Ten spin-polarized electrons on Haldane's sphere at 2l = 27 with gate-screened repulsion in the n = 1 level

N = 10 spin-polarized electrons share the 28 orbitals of one Landau level on a sphere, a finite shell with l = 27/2. That is the value 2l = (5/2) N + 2 of the conjugate Read–Rezayi ν = 2/5 state. With n_m the number of pairs of angular momentum 2l − m (m odd), and Haldane's pseudopotentials V_m as coefficients,
H = 0.2538 n₁ + 0.1701 n₃ + 0.0943 n₅ + 0.0647 n₇ + 0.0492 n₉ + 0.0398 n₁₁ + 0.0337 n₁₃ + 0.0295 n₁₅ + 0.0266 n₁₇ + 0.0245 n₁₉ + 0.0231 n₂₁ + 0.0221 n₂₃ + 0.0215 n₂₅ + 0.0213 n₂₇.
These are the rounded values for 1/r − 1/√(r² + 16) (in units of e²/εℓ) in the n = 1 Landau level, with r the chord in magnetic lengths ℓ and radius √(25/2). There is no neutralizing background. Bound the ground-state energy E.

Bounds are rounded outwards (lower ones down, upper ones up), and the certificate's constant down. Gaps come from the printed numbers.

The 14 numbers n_m ≥ 0 sum to 45. Spread evenly over the pair states they give 4.183, the mean energy of all 1.3×10⁷ states. The occupations 1100000000011111100000000011 of the L_z orbitals give E ≤ 3.536. An unrestricted determinant (0.3 s) gives E ≤ 3.497. The best vector in 246,448 occupation states (37 s) gives E ≤ 3.372. Gaps to the best upper bound are given as shares of the 0.811 gained below that mean.

Minimizing ⟨H⟩ over mean n_m, under conditions that every state obeys, bounds E from below. The rank-k density multipole has the square G_k = 10 + 2 Σ R_k(m) n_m ≥ 0, where the 6j symbol in R_k(m) = 28(−1)^m{27/2 27/2 27−m; 27/2 27/2 k} makes it a polynomial in x = (27 − m)(28 − m)/391.5 − 1: R₁ = x, R₂ = (783 x² + 2 x − 261)/520.
With G₁ alone, the minimum 2.267 has n₇ = 45/13 and n₉ = 540/13, where R₁ ≈ 0.073, −0.126 and G₁ = 0. Dually, with rounded multipliers, every V_m ≥ 0.0590 + 0.0778 R₁, and Σ R_k n_m ≥ −5, so E ≥ 45·0.0590 − 5·0.0778 ≥ 2.266.
With G₁ and G₂ alone, the minimum 2.852 has n₅ ≈ 13.32, n₇ ≈ 21.24 and n₂₇ ≈ 10.44, where R₂ ≈ −0.372, −0.494, 1.000 and G₁ = G₂ = 0. Dually, again with rounded multipliers, every V_m ≥ 0.0807 + 0.1079 R₁ + 0.0485 R₂, so E ≥ 45·0.0807 − 5·0.1564 ≥ 2.849.
With G₁, …, G₃ alone, the minimum 3.129 has n₁ ≈ 1.07, n₅ ≈ 24.65, n₁₅ ≈ 6.80 and n₁₇ ≈ 12.47, where R₃ ≈ 0.072, −0.384, 0.363, 0.154 and G₁ = G₂ = G₃ = 0.
With G₁, …, G₄ alone, the minimum 3.138 has n₁ ≈ 1.22, n₅ ≈ 24.15, n₁₅ ≈ 11.95, n₁₇ ≈ 6.42 and n₂₅ ≈ 1.25, where R₄ ≈ −0.235, 0.071, −0.410, −0.401, 0.850 and G₁ = G₂ = G₃ = G₄ = 0.
Each row gives the bound, and the multipole that its minimum violates most, both from unrounded n_m.
conditions | E ≥ | gap | worst multipole | time
G_k, k ≤ 1 | 2.267 | 136% | G₂ = −33 | <1 ms
G_k, k ≤ 2 | 2.852 | 64% | G₁₇ = −26 | 1 ms
G_k, k ≤ 3 | 3.129 | 30% | G₁₅ = −8.3 | 2 ms
G_k, k ≤ 4 | 3.138 | 29% | G₇ = −11 | 2 ms
G_k, k ≤ 5 | 3.138 | 29% | G₇ = −11 | 3 ms
G_k, k ≤ 6 | 3.138 | 29% | G₇ = −11 | 3 ms
G_k, k ≤ 8 | 3.147 | 28% | G₁₅ = −8.8 | 4 ms
G_k, k ≤ 10 | 3.150 | 27% | G₁₄ = −6.2 | 5 ms
G_k, k ≤ 12 | 3.150 | 27% | G₁₄ = −6.2 | 5 ms
G_k, k ≤ 16 | 3.165 | 26% | all ≥ 0 | 10 ms
Onsager's choice, subtracting the potential's own multipole expansion, gives 1.936 (gap 177%).

A rounded certificate for the full linear program subtracts
0.0714 G₁ + 0.0432 G₂ + 0.0164 G₃ + 0.0022 G₇ + 0.0019 G₁₄ + 0.0024 G₁₅ + 0.0018 G₁₆
from H, leaving the constant −1.39300 and pair energies ≥ 0.10117. So E ≥ 45·0.10117 − 1.39300 ≥ 3.159. The best trial state's excess of 0.213 over that sits, by unrounded values, in n₃ (32%), G₃ (24%), G₂ (12%), G₇ (8%), G₁₅ (5%) and G₁₄ (5%), with the other 14% in smaller terms. The unrounded certificate, which isn't printed, proves the stronger 3.165.

For cubic O, O†O + OO† has no three-body part, so it constrains the n_m too. Its positivity for O = a†a†a† (T1: 36 blocks up to 5×5, 90 ms) gives 3.166 (gap 25%). Adding O = a†a†a (T2: 40 blocks up to 14×14, 0.2 s) gives 3.301 (gap 8.8%). In all, 3.301 ≤ E ≤ 3.372, with the lower bound from the run with T2, whose own certificate isn't printed.

The mean n_m for m ≤ 19 at each optimum, and the structure factor from all the unrounded n_m (uncertified):
m | x | spread evenly | linear program | + T1, T2 | best trial
1 | 0.79 | 6.31 | 2.02 | 2.77 | 1.78
3 | 0.53 | 5.83 | 0 | 2.16 | 5.51
5 | 0.29 | 5.36 | 18.62 | 11.29 | 9.06
7 | 0.07 | 4.88 | 5.60 | 6.98 | 5.73
9 | −0.13 | 4.40 | 0 | 4.23 | 3.92
11 | −0.31 | 3.93 | 2.26 | 2.69 | 3.43
13 | −0.46 | 3.45 | 1.77 | 2.37 | 3.44
15 | −0.60 | 2.98 | 1.76 | 2.85 | 3.38
17 | −0.72 | 2.50 | 7.18 | 3.18 | 2.98
19 | −0.82 | 2.02 | 5.80 | 2.76 | 2.38
G_k/10 for k = 1, …, 12, linear program: 0, 0, 0, 0.58, 3.16, 0.64, 0, 0.24, 0.44, 2.22, 1.50, 0.98.
+ T1, T2: 0.00, 0.06, 0.19, 1.28, 1.73, 0.66, 0.43, 0.56, 0.87, 1.17, 1.19, 0.98.
Best trial: 0.00, 0.06, 0.31, 0.88, 1.48, 1.11, 0.80, 0.78, 0.88, 0.94, 0.89, 0.76.

Adding ⟨H⟩ ≤ 3.372 and extremizing each quantity proves that every ground state has 0.04 ≤ ⟨n₁⟩ ≤ 4.95, ⟨n₃⟩ ≤ 8.85, 2.42 ≤ ⟨G₅⟩ ≤ 24.93 and G₁ ≤ 0.997. As L(L + 1) = 195.75 G₁, its angular momentum is L ≤ 13, out of a possible 90.